Building Bazley's bound for ¹Σ⁺, ³Σ⁺, ³Π and ¹Π in LiHe³⁺ at R = 3 bohr

Two electrons move in the continuum around fixed nuclei: Li and He are a distance R apart, where R = 3. In atomic units Ĥ = h₁ + h₂ + 1/r₁₂, with h = −∇²/2 − 3/r_Li − 2/r_He. Energies omit the nuclear repulsion, 6/3 = 2. The point group is C∞v, of whose rotations about the z axis only multiples of 45° are used to sort the states. In each of the sectors ¹Σ⁺ (totally symmetric), ³Σ⁺, ³Π (transforming like x) and ¹Π, the levels are E₀ ≤ E₁ ≤ …, with each multiplet counted once. Which configurations carry the lower bound on E₀?

Bounds are rounded outwards (lower ones down, upper ones up). Gaps and percentages come from the printed numbers.

The states of h below −0.562 are counted by the eigenvalues above 1 of its Birman–Schwinger kernel. Expanding that in 1300 Sturmians, with a bound on the rest, shows that eigenvalue number 32 is at most 0.981, so there are only 31: 11×σ + 6×π + 3×δ + φ. Gaussian orbitals |i⟩ approximate those, and 8×σ + 4×π + δ more, marked °, allow for correlation. Bounds on their residuals prove h ≥ Σ eᵢ|i⟩⟨i| − 0.562(1 − P), where P projects on all 49. These are the main ones used below, with their radius about the centre of charge, their mean inverse distance from each kind of centre (which shows where they sit) and their e:

orbital | √⟨r²⟩ | ⟨1/r_Li⟩ | ⟨1/r_He⟩ | e
1σ | 1.32 | 3.00 | 0.33 | −5.172
2σ | 1.91 | 0.35 | 1.96 | −3.022
3σ | 1.57 | 0.76 | 0.62 | −1.940
1π | 1.98 | 0.74 | 0.36 | −1.782
4σ | 2.6 | 0.78 | 0.26 | −1.627
2π | 2.6 | 0.42 | 0.55 | −1.338
5σ | 3.4 | 0.29 | 0.54 | −1.209
3π | 4.0 | 0.36 | 0.25 | −0.937
4π | 3.4 | 0.35 | 0.37 | −0.862
8σ | 4.8 | 0.38 | 0.19 | −0.848
9σ | 5.7 | 0.20 | 0.28 | −0.691
6π | 6.6 | 0.22 | 0.17 | −0.579
12σ° | 4.0 | 0.58 | 0.26 | −0.478
8π° | 3.5 | 0.41 | 0.80 | −0.309
13σ° | 3.6 | 0.47 | 0.62 | −0.305
15σ° | 3.5 | 0.68 | 0.44 | −0.236
9π° | 3.5 | 0.54 | 0.52 | −0.141
10π° | 1.7 | 1.92 | 0.35 | 1.026
19σ° | 1.6 | 4.74 | 0.33 | 3.095

Without repulsion a configuration has its bare energy, the sum of its e. A state with an electron outside P is only known to lie above −5.172 − 0.562 = −5.734, a ceiling on every bound from these orbitals. Bazley's projection restores part of the repulsion: by Cauchy–Schwarz, 1/r₁₂ is at least the operator that is (Q r₁₂ Q)⁻¹ on a set Q of configurations and 0 elsewhere, so that replacement lowers every level. A bound is set either by an eigenvalue of the matrix inside Q or by something left outside. Q starts from the lowest configuration. Each later step adds the lowest one outside if that holds the bound down, and otherwise the one that gains most at that step. The first few give a certificate: with their bare energies D on a diagonal and a rounded matrix M ≥ Q r₁₂ Q, completing squares in D + M⁻¹ − x leaves as many negative ones as there are eigenvalues below x. That is done with the exact M⁻¹ and shown rounded, without terms under 0.0005, and rounding M and x can leave it a little below the table's row for the same configurations. The conclusions use each table's last row, and not these short certificates.

¹Σ⁺ has 19·20/2 (σ⊗σ) + 10·11/2 (π⊗π) + 4·5/2 (δ⊗δ) + 1·2/2 (φ⊗φ) = 256 configurations. From above, 128 correlated Gaussians give −8.6191, which leaves 1.7249 to recover from bare (1σ)².

added to Q | its bare energy | bound set by | E₀ ≥ | recovered
(1σ)² | −5.172 − 5.172 = −10.344 | Q's matrix | −8.974 | 79.4%
1σ 19σ° | −5.172 + 3.095 = −2.077 | Q's matrix | −8.943 | 81.2%
1σ 4σ | −5.172 − 1.627 = −6.799 | Q's matrix | −8.914 | 82.9%
1σ 3σ | −5.172 − 1.940 = −7.112 | Q's matrix | −8.898 | 83.8%
1σ 8σ | −5.172 − 0.848 = −6.020 | Q's matrix | −8.890 | 84.3%
1σ 12σ° | −5.172 − 0.478 = −5.650 | Q's matrix | −8.878 | 85.0%
1σ 15σ° | −5.172 − 0.236 = −5.408 | Q's matrix | −8.868 | 85.6%
all 256 |  | Q's matrix | −8.730 | 93.6%

For the first three, with x = −8.916:

rows of M | rows of M⁻¹, to four decimals | diagonal of D + M⁻¹ − x
0.730  −0.127  −0.166 | 1.4439  0.2328  0.1473 | 0.0159
−0.127  0.872  −0.133 | 0.2328  1.1971  0.1077 | 8.0361
−0.166  −0.133  1.837 | 0.1473  0.1077  0.5655 | 2.6825

The quadratic form is about 8.036(v₂ + 0.029v₁ + 0.013v₃)² + 2.681(v₃ + 0.054v₁)² + 0.0014v₁². Outside Q nothing is below 1σ 2σ at −8.194, so E₀ ≥ −8.916, against the table's −8.914.

³Σ⁺ has 19·18/2 (σ⊗σ) + 10·9/2 (π⊗π) + 4·3/2 (δ⊗δ) = 222 configurations. From above, 128 correlated Gaussians give −7.8408, which leaves 0.3532 to recover from bare 1σ 2σ.

added to Q | its bare energy | bound set by | E₀ ≥ | recovered
1σ 2σ | −5.172 − 3.022 = −8.194 | Q's matrix | −7.861 | 94.3%
1σ 3σ | −5.172 − 1.940 = −7.112 | Q's matrix | −7.857 | 95.4%
1σ 5σ | −5.172 − 1.209 = −6.381 | Q's matrix | −7.856 | 95.7%
2σ 3σ | −3.022 − 1.940 = −4.962 | Q's matrix | −7.855 | 96.0%
2σ 4σ | −3.022 − 1.627 = −4.649 | Q's matrix | −7.854 | 96.3%
1σ 13σ° | −5.172 − 0.305 = −5.477 | Q's matrix | −7.853 | 96.5%
1σ 9σ | −5.172 − 0.691 = −5.863 | Q's matrix | −7.852 | 96.8%
all 222 |  | Q's matrix | −7.849 | 97.7%

For the first three, with x = −7.856:

rows of M | rows of M⁻¹, to four decimals | diagonal of D + M⁻¹ − x
3.001  −0.332  −0.266 | 0.3418  0.0592  0.0225 | 0.0038
−0.332  1.918  −0.002 | 0.0592  0.5316  0.0042 | 1.2756
−0.266  −0.002  4.049 | 0.0225  0.0042  0.2485 | 1.7235

The quadratic form is about 1.723(v₃ + 0.013v₁ + 0.002v₂)² + 1.276(v₂ + 0.046v₁)² + 0.0007v₁². Outside Q nothing is below 1σ 4σ at −6.799, so E₀ ≥ −7.856.

³Π has 19·10 (σ⊗π) + 10·4 (π⊗δ) + 4·1 (δ⊗φ) = 234 configurations. From above, 256 correlated Gaussians give −6.3755, which leaves 0.5785 to recover from bare 1σ 1π.

added to Q | its bare energy | bound set by | E₀ ≥ | recovered
1σ 1π | −5.172 − 1.782 = −6.954 | 1σ 2π | −6.510 | 76.8%
1σ 2π | −5.172 − 1.338 = −6.510 | Q's matrix | −6.415 | 93.2%
1σ 3π | −5.172 − 0.937 = −6.109 | Q's matrix | −6.408 | 94.4%
1π 4σ | −1.782 − 1.627 = −3.409 | Q's matrix | −6.406 | 94.7%
1σ 6π | −5.172 − 0.579 = −5.751 | Q's matrix | −6.404 | 95.1%
1σ 9π° | −5.172 − 0.141 = −5.313 | Q's matrix | −6.401 | 95.6%
1σ 8π° | −5.172 − 0.309 = −5.481 | Q's matrix | −6.400 | 95.8%
all 234 |  | Q's matrix | −6.383 | 98.7%

For the first three, with x = −6.409:

rows of M | rows of M⁻¹, to four decimals | diagonal of D + M⁻¹ − x
1.827  −0.455  −0.427 | 0.5831  0.0827  0.0649 | 0.0381
−0.455  3.051  0.199 | 0.0827  0.3407  −0.0091 | 0.2397
−0.427  0.199  3.584 | 0.0649  −0.0091  0.2873 | 0.5873

The quadratic form is about 0.587(v₃ + 0.110v₁ − 0.015v₂)² + 0.240(v₂ + 0.350v₁)² + 0.0017v₁². Outside Q nothing is below 1σ 4π at −6.034, so E₀ ≥ −6.409, against the table's −6.408.

¹Π has 19·10 (σ⊗π) + 10·4 (π⊗δ) + 4·1 (δ⊗φ) = 234 configurations. From above, 256 correlated Gaussians give −6.3505, which leaves 0.6035 to recover from bare 1σ 1π.

added to Q | its bare energy | bound set by | E₀ ≥ | recovered
1σ 1π | −5.172 − 1.782 = −6.954 | 1σ 2π | −6.510 | 73.6%
1σ 2π | −5.172 − 1.338 = −6.510 | Q's matrix | −6.394 | 92.8%
1σ 3π | −5.172 − 0.937 = −6.109 | Q's matrix | −6.385 | 94.3%
1σ 10π° | −5.172 + 1.026 = −4.146 | Q's matrix | −6.382 | 94.8%
1σ 9π° | −5.172 − 0.141 = −5.313 | Q's matrix | −6.380 | 95.1%
1σ 6π | −5.172 − 0.579 = −5.751 | Q's matrix | −6.376 | 95.8%
1σ 8π° | −5.172 − 0.309 = −5.481 | Q's matrix | −6.373 | 96.3%
all 234 |  | Q's matrix | −6.361 | 98.3%

For the first three, with x = −6.386:

rows of M | rows of M⁻¹, to four decimals | diagonal of D + M⁻¹ − x
1.740  −0.493  −0.458 | 0.6217  0.0965  0.0747 | 0.0537
−0.493  3.034  0.185 | 0.0965  0.3456  −0.0055 | 0.2216
−0.458  0.185  3.572 | 0.0747  −0.0055  0.2898 | 0.5668

The quadratic form is about 0.567(v₃ + 0.132v₁ − 0.010v₂)² + 0.222(v₂ + 0.439v₁)² + 0.0012v₁². Outside Q nothing is below 1σ 4π at −6.034, so E₀ ≥ −6.386, against the table's −6.385.

Taking out of the full Q every configuration with an orbital of one symmetry lowers the bounds by:

orbitals | ¹Σ⁺ | ³Σ⁺ | ³Π | ¹Π
σ | 1.614 (to bare (1σ)²) | 0.345 (to bare 1σ 2σ) | 0.571 (to bare 1σ 1π) | 0.593 (to bare 1σ 1π)
π | 0.045 | under 0.001 | 0.571 (to bare 1σ 1π) | 0.593 (to bare 1σ 1π)
δ | 0.001 | under 0.001 | 0.004 | 0.005
φ | under 0.001 | unused | under 0.001 | under 0.001

The full bounds took 27 s. In the vector that attains each (uncertified), the slack comes from the projected repulsion and from replacing h by e. Those two parts reach from the unrounded bound up to that vector's own true energy, and so need not add up to the gap to the Gaussians' upper bound. That gap is also given relative to the ionization energy (the ion's ground energy, from a separate trial function, less this level's upper bound: −5.168 + 8.619 = 3.451 for ¹Σ⁺, −5.168 + 7.840 = 2.672 for ³Σ⁺, −5.168 + 6.375 = 1.207 for ³Π, −5.168 + 6.350 = 1.182 for ¹Π).

sector | leading weights | true − projected repulsion | ⟨h₁ + h₂⟩ − bare | gap
¹Σ⁺ | (1σ)² 0.977, 1σ 4σ 0.0072, 1σ 3σ 0.0061 | 1.6272 − 1.5147 = 0.1125 | 0.0118 | 0.1109 (3.2%)
³Σ⁺ | 1σ 2σ 0.997, 1σ 3σ 0.0021, 1σ 5σ 0.00026 | 0.3423 − 0.3422 = 0.0001 | 0.0073 | 0.0082 (0.31%)
³Π | 1σ 1π 0.817, 1σ 2π 0.157, 1σ 3π 0.020 | 0.4787 − 0.4762 = 0.0025 | 0.0052 | 0.0075 (0.62%)
¹Π | 1σ 1π 0.739, 1σ 2π 0.227, 1σ 3π 0.026 | 0.4656 − 0.4603 = 0.0053 | 0.0057 | 0.0105 (0.89%)